Testing ten moments of five fermion modes

The c are fermion operators, and n = c†c. Does any state have these means?
  (a) ⟨n₁n₂⟩ = 0.32, ⟨n₁n₅⟩ = 0.02, ⟨n₂n₄⟩ = 0.08, ⟨n₃n₅⟩ = 0.08, ⟨n₁c†₂c₅⟩ = −0.08, ⟨n₂c†₁c₄⟩ = −0.16, ⟨n₅c†₁c₃⟩ = 0.04, ⟨c†₁c†₂c₅c₃⟩ = −0.16, ⟨c†₁c†₅c₄c₂⟩ = −0.04, ⟨c†₂c†₄c₅c₃⟩ = −0.08
  (b) ⟨n₁n₂⟩ = 0.08, ⟨n₁n₅⟩ = 0.28, ⟨n₂n₄⟩ = 0.32, ⟨n₃n₅⟩ = 0.1, ⟨n₁c†₂c₅⟩ = −0.08, ⟨n₂c†₁c₄⟩ = −0.16, ⟨n₅c†₁c₃⟩ = 0, ⟨c†₁c†₂c₅c₃⟩ = 0, ⟨c†₁c†₅c₄c₂⟩ = −0.26, ⟨c†₂c†₄c₅c₃⟩ = 0
  (c) ⟨n₁n₂⟩ = 0.2, ⟨n₁n₅⟩ = 0.24, ⟨n₂n₄⟩ = 0.08, ⟨n₃n₅⟩ = 0.08, ⟨n₁c†₂c₅⟩ = −0.04, ⟨n₂c†₁c₄⟩ = 0, ⟨n₅c†₁c₃⟩ = 0.08, ⟨c†₁c†₂c₅c₃⟩ = 0, ⟨c†₁c†₅c₄c₂⟩ = 0.04, ⟨c†₂c†₄c₅c₃⟩ = −0.04
  (d) ⟨n₁n₂⟩ = 0.25, ⟨n₁n₅⟩ = 0.2, ⟨n₂n₄⟩ = 0.1, ⟨n₃n₅⟩ = 0.5, ⟨n₁c†₂c₅⟩ = 0.1, ⟨n₂c†₁c₄⟩ = −0.1, ⟨n₅c†₁c₃⟩ = −0.1, ⟨c†₁c†₂c₅c₃⟩ = −0.05, ⟨c†₁c†₅c₄c₂⟩ = 0, ⟨c†₂c†₄c₅c₃⟩ = 0

(a) For A = x₁·c₂c₁ + x₂·c₅c₁ + x₃·c₄c₂ + x₄·c₅c₃ with real x, every state has ⟨A†A⟩ = xᵀMx ≥ 0 (the D condition). Here Mᵢⱼ is the real part of ⟨Oᵢ†Oⱼ⟩, for the operators O in A. The given means are real, so the adjoint of each operator has the same mean:
  M₁₁ = ⟨n₁n₂⟩; M₁₂ = ⟨n₁c†₂c₅⟩; M₁₃ = −⟨n₂c†₁c₄⟩; M₁₄ = ⟨c†₁c†₂c₅c₃⟩
  M₂₂ = ⟨n₁n₅⟩; M₂₃ = ⟨c†₁c†₅c₄c₂⟩; M₂₄ = ⟨n₅c†₁c₃⟩
  M₃₃ = ⟨n₂n₄⟩; M₃₄ = ⟨c†₂c†₄c₅c₃⟩
  M₄₄ = ⟨n₃n₅⟩
With the given numbers, M = [[0.32, −0.08, 0.16, −0.16], [−0.08, 0.02, −0.04, 0.04], [0.16, −0.04, 0.08, −0.08], [−0.16, 0.04, −0.08, 0.08]]. No principal 2 × 2 minor is negative. Completing squares,
  50xᵀMx = (−4x₁ + x₂ − 2x₃ + 2x₄)².

No square has a negative coefficient, which proves nothing by itself. But the means are those of 4|11000⟩ + 3|10100⟩ + |10010⟩ − |10001⟩ + |01100⟩ + 2|01010⟩ − 2|01001⟩ + 3|00110⟩ − 2|00101⟩ − |00011⟩ (created in the order of the modes), of squared norm 50.

(b) With the given numbers, M = [[0.08, −0.08, 0.16, 0], [−0.08, 0.28, −0.26, 0], [0.16, −0.26, 0.32, 0], [0, 0, 0, 0.1]]. Completing squares,
  50xᵀMx = 5x₄² + 4(x₁ − x₂ + 2x₃)² + (5/2)(2x₂ − x₃)² − (5/2)x₃².

The squared forms are independent, so a negative coefficient makes xᵀMx negative for some x, and no state has these means. For example, A = 2c₂c₁ − c₅c₁ − 2c₄c₂ demands 4⟨n₁n₂⟩ + ⟨n₁n₅⟩ + 4⟨n₂n₄⟩ − 4⟨n₁c†₂c₅⟩ + 8⟨n₂c†₁c₄⟩ + 4⟨c†₁c†₅c₄c₂⟩ ≥ 0, but 4·0.08 + 0.28 + 4·0.32 − 4·(−0.08) + 8·(−0.16) + 4·(−0.26) = −0.12.

(c) With the given numbers, M = [[0.2, −0.04, 0, 0], [−0.04, 0.24, 0.04, 0.08], [0, 0.04, 0.08, −0.04], [0, 0.08, −0.04, 0.08]]. Completing squares,
  25xᵀMx = (1/5)(5x₁ − x₂)² + (1/2)(x₂ + 2x₃ − x₄)² + (1/6)(5x₂ + 3x₄)² + (17/15)x₂².

The means pass, and are those of |11010⟩ − 2|11001⟩ + 4|10110⟩ − |10101⟩ + |10011⟩ − |01110⟩ + |01101⟩, of squared norm 25.

(d) With the given numbers, M = [[0.25, 0.1, 0.1, −0.05], [0.1, 0.2, 0, −0.1], [0.1, 0, 0.1, 0], [−0.05, −0.1, 0, 0.5]]. Completing squares,
  20xᵀMx = 2(x₁ + x₃)² + (x₁ + 2x₂ − x₄)² + 2x₁² + 9x₄².

The means pass, and are those of −2|11100⟩ + |11010⟩ − 2|10011⟩ + |01110⟩ + 3|01101⟩ + |00111⟩, of squared norm 20.